Consistent marginals for the spin-(1, ½) XXZ sawtooth chain with a Dzyaloshinskii–Moriya term

Each cell n ∈ ℤ has spins aₙ and bₙ of lengths 1 and ½ (ħ = 1), and

H = Σₙ [aˣₙbˣₙ + aʸₙbʸₙ + bˣₙaˣₙ₊₁ + bʸₙaʸₙ₊₁ + 0.5 (aᶻₙbᶻₙ + bᶻₙaᶻₙ₊₁ + aᶻₙbˣₙ − aˣₙbᶻₙ + bᶻₙaˣₙ₊₁ − bˣₙaᶻₙ₊₁) + 1.5 (aˣₙaˣₙ₊₁ + aʸₙaʸₙ₊₁) + 0.75 aᶻₙaᶻₙ₊₁].

Bound the ground-state energy per cell, e, by requiring a cluster's density matrix to look translation invariant.

Gaps and percentages come from the printed, rounded numbers, unless stated otherwise.

On the consecutive sites a₁, b₁, a₂, b₂, a₃ (written a₁…a₃), sharing each term equally among its copies gives

K = (1/2) (aˣ₁bˣ₁ + aʸ₁bʸ₁ + aˣ₂bˣ₂ + aʸ₂bʸ₂ + bˣ₁aˣ₂ + bʸ₁aʸ₂ + bˣ₂aˣ₃ + bʸ₂aʸ₃) + (1/4) (aᶻ₁bᶻ₁ + aᶻ₂bᶻ₂ + bᶻ₁aᶻ₂ + bᶻ₂aᶻ₃ + aᶻ₁bˣ₁ − aˣ₁bᶻ₁ + aᶻ₂bˣ₂ − aˣ₂bᶻ₂ + bᶻ₁aˣ₂ − bˣ₁aᶻ₂ + bᶻ₂aˣ₃ − bˣ₂aᶻ₃) + (3/4) (aˣ₁aˣ₂ + aʸ₁aʸ₂ + aˣ₂aˣ₃ + aʸ₂aʸ₃) + (3/8) (aᶻ₁aᶻ₂ + aᶻ₂aᶻ₃),

whose translates add up to H. The lowest of the 108 levels of K is −2.6316. So e ≥ −2.632 (bounds are verified and rounded outwards). Averaged over translations, the true state has the same reduced density matrix (marginal) on a₁b₁a₂ and a₂b₂a₃, and minimizing ⟨K⟩ under that condition raises the bound to −2.445. To see what matters, each row below requires one more operator to have the same mean on all its copies in the cluster. Each was picked for its gain and simplicity, from up to 13 tried at that step.

operator | copies' means in the previous optimal density matrix | e ≥ | part of the full gain so far | lost if only this row is dropped (from unrounded values)
aʸₙbʸₙ | −0.24, 0.05 | −2.559 | 39% | 0.9%
(aˣₙ)² | 0.864, 0.799, 0.864 | −2.539 | 50% | 7%
bᶻₙaᶻₙ₊₁ | 0.0004, −0.13 | −2.516 | 62% | 19%
bᶻₙaˣₙ₊₁ − bˣₙaᶻₙ₊₁ | −0.45, −0.58 | −2.492 | 75% | 17%
aᶻₙaˣₙ₊₁ | 0.22, 0.05 | −2.478 | 82% | 8%
aᶻₙbˣₙ − aˣₙbᶻₙ | −0.56, −0.45 | −2.468 | 88% | 7%
(aᶻₙ)² | 0.539, 0.580, 0.530 | −2.463 | 90% | 3%

The multipliers of these conditions add terms that cancel between translates. Rounded, they give the certificate

K′ = 0.5 (aˣ₁bˣ₁ + aʸ₁bʸ₁) + 0.5 (aˣ₂bˣ₂ + aʸ₂bʸ₂) + 0.5 (bˣ₁aˣ₂ + bʸ₁aʸ₂) + 0.5 (bˣ₂aˣ₃ + bʸ₂aʸ₃) + 0.25 aᶻ₁bᶻ₁ + 0.25 aᶻ₂bᶻ₂ + 0.6 bᶻ₁aᶻ₂ − 0.1 bᶻ₂aᶻ₃ + 0.75 (aˣ₁aˣ₂ + aʸ₁aʸ₂) + 0.75 (aˣ₂aˣ₃ + aʸ₂aʸ₃) + 0.375 aᶻ₁aᶻ₂ + 0.375 aᶻ₂aᶻ₃ − 0.1 (aᶻ₁bˣ₁ − aˣ₁bᶻ₁) + 0.6 (aᶻ₂bˣ₂ − aˣ₂bᶻ₂) + 0.6 (bᶻ₁aˣ₂ − bˣ₁aᶻ₂) − 0.1 (bᶻ₂aˣ₃ − bˣ₂aᶻ₃) − 0.1 aʸ₁bʸ₁ + 0.1 aʸ₂bʸ₂ + 0.1 (aˣ₁)² − 0.3 (aˣ₂)² + 0.2 (aˣ₃)² + 0.1 aᶻ₁aˣ₂ − 0.1 aᶻ₂aˣ₃ − 0.1 (aᶻ₁)² + 0.2 (aᶻ₂)² − 0.1 (aᶻ₃)².

The lowest of the 108 levels of K′ is −2.4690. So e ≥ −2.469. The last row's −2.463 uses the multipliers before rounding, and the full −2.445 uses all the conditions, in separate certificates.

Matrix-product states of bond dimension χ give e ≤ −2.341 (χ = 2), −2.366 (χ = 4) and −2.369 (χ = 8 to 32). The best product state found has −2.000, so the correlation energy is about 0.369. The table's three lower bounds impose no condition, equal means for the terms of H, and equal marginals. The gap from the third to −2.369 is given relative to the correlation energy.

best cluster tried of each length | states | no condition | terms of H | marginals | gap | time
a₁b₁a₂ | 18 | −2.867 | −2.867 | −2.857 | 132% | 0.01 s
a₁…b₂ | 36 | −3.032 | −2.858 | −2.850 | 130% | 0.02 s
a₁…a₃ | 108 | −2.632 | −2.491 | −2.445 | 21% | 0.1 s
a₁…b₃ | 216 | −2.696 | −2.473 | −2.415 | 12% | 0.7 s

Hence −2.415 ≤ e ≤ −2.369. The lower bound comes from the marginals on a₁…b₃, by a separate certificate that is not printed. On a₁…b₃, operators outside H close 56% of the gap left at −2.473.

uncertified mean (a selection) | optimum on 5 spins | on 6 | trial state
aˣₙbˣₙ + aʸₙbʸₙ | −0.104 | −0.107 | −0.072
bˣₙaˣₙ₊₁ + bʸₙaʸₙ₊₁ | −0.104 | −0.083 | −0.072
aᶻₙbᶻₙ | −0.024 | −0.020 | −0.002
bᶻₙaᶻₙ₊₁ | −0.024 | −0.018 | −0.002
aˣₙaˣₙ₊₁ + aʸₙaʸₙ₊₁ | −0.964 | −0.981 | −1.030
aᶻₙaᶻₙ₊₁ | −0.333 | −0.310 | −0.218
aᶻₙbˣₙ − aˣₙbᶻₙ | −0.515 | −0.505 | −0.515
bᶻₙaˣₙ₊₁ − bˣₙaᶻₙ₊₁ | −0.515 | −0.499 | −0.515

The optimum has entropy 1.57 bits on a₁…a₃ but 2.00 on a₁b₁a₂, a drop that no translation-invariant state can have. On a₁…b₃ the drop is 0.35 bits.

With coefficient g on O = aᶻₙbˣₙ − aˣₙbᶻₙ + bᶻₙaˣₙ₊₁ − bˣₙaᶻₙ₊₁, equal marginals within a₁…a₃ and freshly optimized trial states with χ ≤ 16 give:

g | e ≥ | e ≤ | product state | gap | ⟨O⟩ at the optimum | in the trial state
0.25 | −2.201 | −2.118 | −1.750 | 23% | −0.873 | −0.964
0.5 | −2.445 | −2.369 | −2.000 | 21% | −1.030 | −1.030
0.75 | −2.709 | −2.631 | −2.250 | 20% | −1.082 | −1.063
1 | −2.984 | −2.899 | −2.500 | 21% | −1.111 | −1.083
1.5 | −3.549 | −3.447 | −3.000 | 23% | −1.144 | −1.106